A renormalized lower bound for the spin-1 Heisenberg chain with single-ion anisotropy and biquadratic exchange

Each site n ∈ ℤ has a spin Sₙ of length 1 (ħ = 1), and

H = Σₙ [Sₙ·Sₙ₊₁ + 2 (Sᶻₙ)² + 0.2 (Sₙ·Sₙ₊₁)²].

Bound the ground-state energy per site, e, by consistent marginals that a matrix-product tensor compresses.

Bounds are rounded outwards (lower ones down, upper ones up). Gaps come from the printed numbers.

Take the matrix-product state with A(+) = [[−1, −9], [0, 1]], A(0) = [[12, −3], [−3, −12]] and A(−) = [[1, 0], [9, −1]]. On the entries 11, 12, 22 of a symmetric M, its transfer map M → ΣAMAᵀ is [[146, −54, 90], [−27, −137, 27], [90, 54, 146]], with leading eigenvalue 236. Contracting with the fixed point [[0.500, 0], [0, 0.500]] (shown rounded) on both sides gives ⟨Sₙ·Sₙ₊₁⟩ = −1.0353, ⟨(Sᶻₙ)²⟩ = 0.3517 and ⟨(Sₙ·Sₙ₊₁)²⟩ = 2.0000, so e ≤ 0.0681. Bond dimension χ = 48 gives e ≤ −0.0259. The best product state found has 0.1500, which puts the correlation energy at about 0.1759. Gaps to −0.0259, in brackets below, are fractions of that.

Minimizing the energy over density matrices of a window whose left and right marginals agree gives e ≥ −0.281 on 2 sites (145%), −0.134 on 3 (61%), −0.084 on 4 (33%) and −0.062 on 5 (21%), the last in 0.3 s.

Beyond four sites, keep only ω = (1⊗W⊗1)ρ(1⊗W⊗1)ᵀ, of side 9χ², where W sends the inner spins to the product of their matrices: ++ → [[1, 0], [0, 1]], +0 → [[15, 111], [−3, −12]], +− → [[−82, 9], [9, −1]], 0+ → [[−12, −111], [3, 15]], 00 → [[153, 0], [0, 153]], 0− → [[−15, 3], [−111, 12]], −+ → [[−1, −9], [−9, −82]], −0 → [[12, −3], [111, −15]], −− → [[1, 0], [0, 1]], and so on. If R and L multiply in one more spin's matrix on the right and on the left, the next length's ω′ ⪰ 0 has tr_right ω′ = (1⊗R)ω(1⊗R)ᵀ and tr_left ω′ = (L⊗1)ω(L⊗1)ᵀ. The state is also averaged over rotations about z and the rotation by π about x, which the four-site ρ must respect. The true state meets all these conditions whatever the tensor, so each entry below is a lower bound on e. A column ends when it stalls, closes the gap or grows costly.

sites | side of ρ | the tensor above | a χ = 3 tensor with energy −0.0180
6 | 729 | −0.050 (14%), 0.3 s | −0.050 (14%), 1 s
8 | 6561 | −0.040 (8.0%), 0.3 s | −0.039 (7.4%), 3 s
12 | 3¹² | −0.0346 (4.9%), 0.5 s | −0.0308 (2.8%), 8 s
16 | 3¹⁶ | −0.0334 (4.3%), 0.8 s | −0.0287 (1.6%), 12 s
24 | 3²⁴ | −0.0329 (4.0%), 1 s | −0.0277 (1.0%), 16 s
32 | 3³² | −0.0328 (3.9%), 1 s | not run

Compression leaves a gap of 0.0018 at best in this table, 20 times smaller than the 0.0361 of five full sites. A random χ = 2 tensor gives −0.051 (14%) on 12 sites. Altogether −0.0277 ≤ e ≤ −0.0259. The lower bound comes from the table's entry for 24 sites and χ = 3, and the upper from the state with χ = 48, by separate certificates that are not printed.

uncertified mean | optimum on 24 sites, χ = 3 | a trial state of large χ
Sₙ·Sₙ₊₁ | −1.0170 | −1.0080
(Sᶻₙ)² | 0.2481 | 0.2441
(Sₙ·Sₙ₊₁)² | 2.4658 | 2.4694